Delsarte–Yudin bounds for 43 particles on the sphere S² with the flat-topped repulsion exp(−(r/0.8)³)

N = 43 classical particles lie on the unit sphere in ℝ³, and r is the chord between two. The energy E sums exp(−(r/0.8)³) over all 903 pairs, and E₀ is its minimum. Particles may coincide.

Bounds are rounded outwards (lower ones down, upper ones up). Gaps and the slack on the trial come from the printed bounds, and shares of the slack are rounded so that they add up.

Write exp(−(r/0.8)³) as f(t), with t = x·y = 1 − r²/2. The zonal polynomials of S² are P₁ = t, P₂ = (3t² − 1)/2, P₃ = (5t³ − 3t)/2, P₄ = (35t⁴ − 30t² + 3)/8, P₅ = (63t⁵ − 70t³ + 15t)/8, … By the addition theorem, each structure factor S_k = 1 + (2/43) Σ_pairs P_k(t) is a sum of squares. For h = Σ c_k P_k,
E = 924.5 c₀ − 21.5 h(1) + Σ_pairs (f − h) + 21.5 Σ_(k≥1) c_k S_k,
so E₀ ≥ 924.5 c₀ − 21.5 h(1) if h ≤ f and c₁, c₂, … ≥ 0. Numerically f = 0.144 + 0.342 P₁ + 0.347 P₂ + 0.212 P₃ + 0.0626 P₄ − 0.0221 P₅ − 0.0400 P₆ − 0.0268 P₇ + … The negative P₅ term rules out h = f.

Linear programs find h, and interval arithmetic proves h ≤ f. The dual optimum (uncertified) gives a particle w partners at each contact point t, and its first negative S_k shows the least degree worth trying next.
degree | t (w) with w ≥ 0.01 | f(t) | lower bound | next S_k ≤ −0.002 (k ≤ 30) | seconds
1 | −0.024 (42) | 0.003 | 2.9 | S₂ = −20 | 0.04
2 | −1 (10.5), 0.301 (31.5) | 2×10⁻⁷, 0.04 | 26.8 | S₃ = −22 | 0.04
3 | −0.589 (20.9), 0.537 (21.1) | 2×10⁻⁵, 0.175 | 79.6 | S₄ = −15 | 0.04
4 | −1 (3.4), −0.469 (17.5), 0.426 (18.4), 1 (2.8) | 2×10⁻⁷, 5×10⁻⁵, 0.091, 1 | 95.260 | S₇ = −1.4 | 0.05
7 | −0.994 (3.6), −0.454 (17.6), 0.438 (18.1), 1 (2.7) | 2×10⁻⁷, 6×10⁻⁵, 0.098, 1 | 95.328 | S₈ = −0.71 | 0.06
9 | −1 (3.6), −0.447 (17.9), 0.447 (17.9), 1 (2.6) | 2×10⁻⁷, 7×10⁻⁵, 0.103, 1 | 95.346 | – | 0.09

The best of 300 descents puts the particles on 12 sites, to within r = 0.02: 7 sites holding 4 and 5 sites holding 3. Between sites t runs from −0.999 to 0.522. Its S_k start 0.028, 0.010, 0.032, 0.042, 0.96, 18, 0.26. Its verified energy gives 95.346 ≤ E₀ ≤ 96.101. Random positions average 130.43, so the correlation energy (the amount that the upper bound saves) is 34.33. Relative to the correlation energy, the gap is 271% at degree 1, 202% at 2, 48% at 3, 2.4% at 4, 2.3% at 7 and 2.2% at 9.

A short certificate is exactly
h = 0.12628 + 0.3076 P₁ + 0.3128 P₂ + 0.1924 P₃ + 0.0609 P₄,
with h ≤ f proved on 23 subintervals. It has h(1) = 0.99998 against f(1) = 1, so E₀ ≥ 95.246. Its slack on the trial is 0.855. From unrounded values, the S_k supply 51.8% of that, including S₁ (21.6%), S₂ (8.0%), S₃ (15.7%) and S₄ (6.5%). The table shares out the rest, assigning the trial's pairs to the nearest local minimum of f − h.
t | P₁, P₂, P₃, P₄ | f | h | pairs | share of slack
−1 | −1, 1, −1, 1 | 2×10⁻⁷ | −0.00002 | 76 | 4.3%
−0.469 | −0.469, −0.17, 0.446, −0.238 | 0.00005 | 0.00005 | 383 | 14.0%
0.426 | 0.426, −0.228, −0.446, −0.161 | 0.09050 | 0.09048 | 387 | 29.7%
1 | 1, 1, 1, 1 | 1.00000 | 0.99998 | 57 | 0.2%

The same h gives E₀ ≥ 0.06314N² − 0.49999N for every N.
N | lower | trial's sites × occupancy | upper
41 | 85.638 | 5×4 + 7×3 | 86.520
42 | 90.379 | 6×4 + 6×3 | 91.224
43 | 95.246 | 7×4 + 5×3 | 96.101
44 | 100.239 | 8×4 + 4×3 | 101.018
45 | 105.358 | 9×4 + 3×3 | 106.206

Must particles come close? If all pairs have r ≥ r₀, h ≤ f is only needed there, and degree 30 gives E ≥ 95.395 for r₀ = 0.02, E ≥ 95.654 for r₀ = 0.05 and E ≥ 96.592 for r₀ = 0.1. The last exceeds the upper bound, so every ground state has a pair with r < 0.1.